How a potential on C2 polarizes the rest of 1,3,4-oxadiazole

1,3,4-Oxadiazole, C₂H₂N₂O, is the planar ring O–CH–N–N–CH, numbered 1 to 5 in that order. The ring atoms lie on a circle in the yz plane, with z pointing from its centre to O1 and numbers increasing from +z towards +y, and outside bonds are radial. Its bonds, and their symmetric copies, are O1–C2 = 1.34, C2–N3 = 1.30, N3–N4 = 1.38 and C–H = 1.09 Å. Ĥ is the Coulomb Hamiltonian of 6 π electrons (30 more are frozen) in 5 orbitals: π₁² π₂² π₃² of Hartree–Fock (RHF) in cc-pVDZ, and the 2 virtual π combinations closest to the STO-3G space. Its rounded integrals define a finite-basis problem, not the continuum one. Energies are in Eh, with totals counted from E(RHF) = −260.625 Eh. The Fock levels are π₁ −0.695 (54% on O1), π₂ −0.484 (33% each on N3 and N4), π₃ −0.391 (31% each on C2 and C5), π₄ 0.220 (33% each on C2 and C5) and π₅ 0.281 (31% each on N3 and N4). Percentages are uncertified weights of orbitals on atoms and, below, of vectors in excitations i → a of the RHF determinant (only the largest are listed).

ψ is the lowest of 28 ¹A₁ states (in C₂v), with energy E₀. Let O_b be the number of π electrons on atom b, in Löwdin-orthogonalized projections of the valence STO-3G functions. Adding −εO_a to Ĥ, where a is C2, changes ⟨O_b⟩ by εR_b to first order. Bound R_b, first when b is N4. Bounds are rounded outwards. Widths are taken from the printed bounds; other table entries, intermediate steps and diagnostics use unrounded values.

As an exception, the self-response's ratio to the uncoupled one comes from the printed numbers. Its range is rounded outwards.

R_b = 2⟨f|K⁻¹|g⟩, where K = Ĥ − E₀, and f and g are the parts of O_aψ and O_bψ orthogonal to ψ. An untimed diagonalization, then verified, supplies ψ and the gap in K ⪰ Δ for each symmetry in which f has a part:
symmetry | states | lowest state | Δ | f consists of | ‖f‖ | ‖g‖ | ⟨f, g⟩
¹A₁ | 27 | 34% π₂ → π₄ | 0.344 | 48% π₁ → π₄ and 44% π₃ → π₅ | 0.4089 | 0.3563 | −0.1185
¹B₂ | 22 | 84% π₃ → π₄ | 0.400 | 70% π₃ → π₄ and 23% π₁ → π₅ | 0.4353 | 0.4632 | 0.1227

For any x and y, with residuals r = f − Kx and s = g − Ky, J = ⟨f, y⟩ + ⟨x, s⟩ is off by ⟨r|K⁻¹|s⟩. As ‖2K⁻¹ − 1/Δ‖ ≤ 1/Δ, R_b lies in 2J + (⟨r, s⟩ ± ‖r‖‖s‖)/Δ, summed over symmetries (Barnsley–Robinson). With x = y = 0 this is (−0.1185 ± 0.4089×0.3563)/0.344 + (0.1227 ± 0.4353×0.4632)/0.400 ≈ [−0.97, 0.89]. Taking x = f/ω, with f's mean excitation energy ω = 0.571 and 0.498, and y likewise, gives 0.0329 + (−0.003032 ± 0.07562×0.05711)/0.344 + (0.009757 ± 0.1201×0.09488)/0.400 ≈ [0.007, 0.090]. Later rows make J stationary in larger spaces: the span of O_cψ over all atoms c, or excitations of the determinant. Widths are relative to the uncertified R_b = 0.0590.
x and y | dimension | ms | 2J | centre shift | ± | R_b | relative width | R_a
x = y = 0 | 0 | 0.9 | 0 | −0.038 | 0.928 | [−0.97, 0.89] | 3150% | [0.00, 1.92]
x ∝ f, y ∝ g | 2 | 1 | 0.0329 | 0.0156 | 0.041 | [0.007, 0.090] | 141% | [1.34, 1.46]
span of all O_cψ | 4 | 1 | 0.0323 | 0.0167 | 0.039 | [0.010, 0.089] | 134% | [1.350, 1.450]
singles | 6 | 1 | 0.088 | −0.061 | 0.262 | [−0.24, 0.29] | 898% | [1.22, 1.79]
up to doubles | 27 | 1 | 0.079 | −0.039 | 0.167 | [−0.13, 0.21] | 576% | [1.32, 1.67]
up to triples | 43 | 1 | 0.0607 | −0.0041 | 0.0083 | [0.048, 0.065] | 29% | [1.409, 1.428]

2J is no bound off the diagonal: it is too high in the row 'singles' and too low in 'x ∝ f, y ∝ g'. The 4 vectors made from the correlated ψ give an interval 4.3 times narrower than the 27 excitations of the determinant.

For all atoms, beside the uncertified sum over uncoupled RHF orbitals:
b | bonds from C2 | ⟨f, g⟩ | uncoupled | x ∝ f, y ∝ g | span of all O_cψ | up to triples | first of all the trial spaces to fix the sign
C2 | 0 | 0.3567 | 1.408 | [1.34, 1.46] | [1.350, 1.450] | [1.409, 1.428] | x ∝ f, y ∝ g
O1 | 1 | −0.0974 | −0.190 | [−0.361, −0.310] | [−0.357, −0.310] | [−0.348, −0.328] | x ∝ f, y ∝ g
N3 | 1 | −0.2412 | −0.993 | [−0.961, −0.878] | [−0.958, −0.880] | [−0.941, −0.923] | x ∝ f, y ∝ g
N4 | 2 | 0.0042 | −0.023 | [0.007, 0.090] | [0.010, 0.089] | [0.048, 0.065] | x ∝ f, y ∝ g
C5 | 2 | −0.0223 | −0.202 | [−0.25, −0.14] | [−0.247, −0.146] | [−0.214, −0.195] | x ∝ f, y ∝ g

Alternation of the sign with the number of bonds provably fails at C5. The uncoupled estimate has the wrong sign at N4. By the best bounds on R_a, the self-response is 1.00 to 1.02 times the uncoupled one.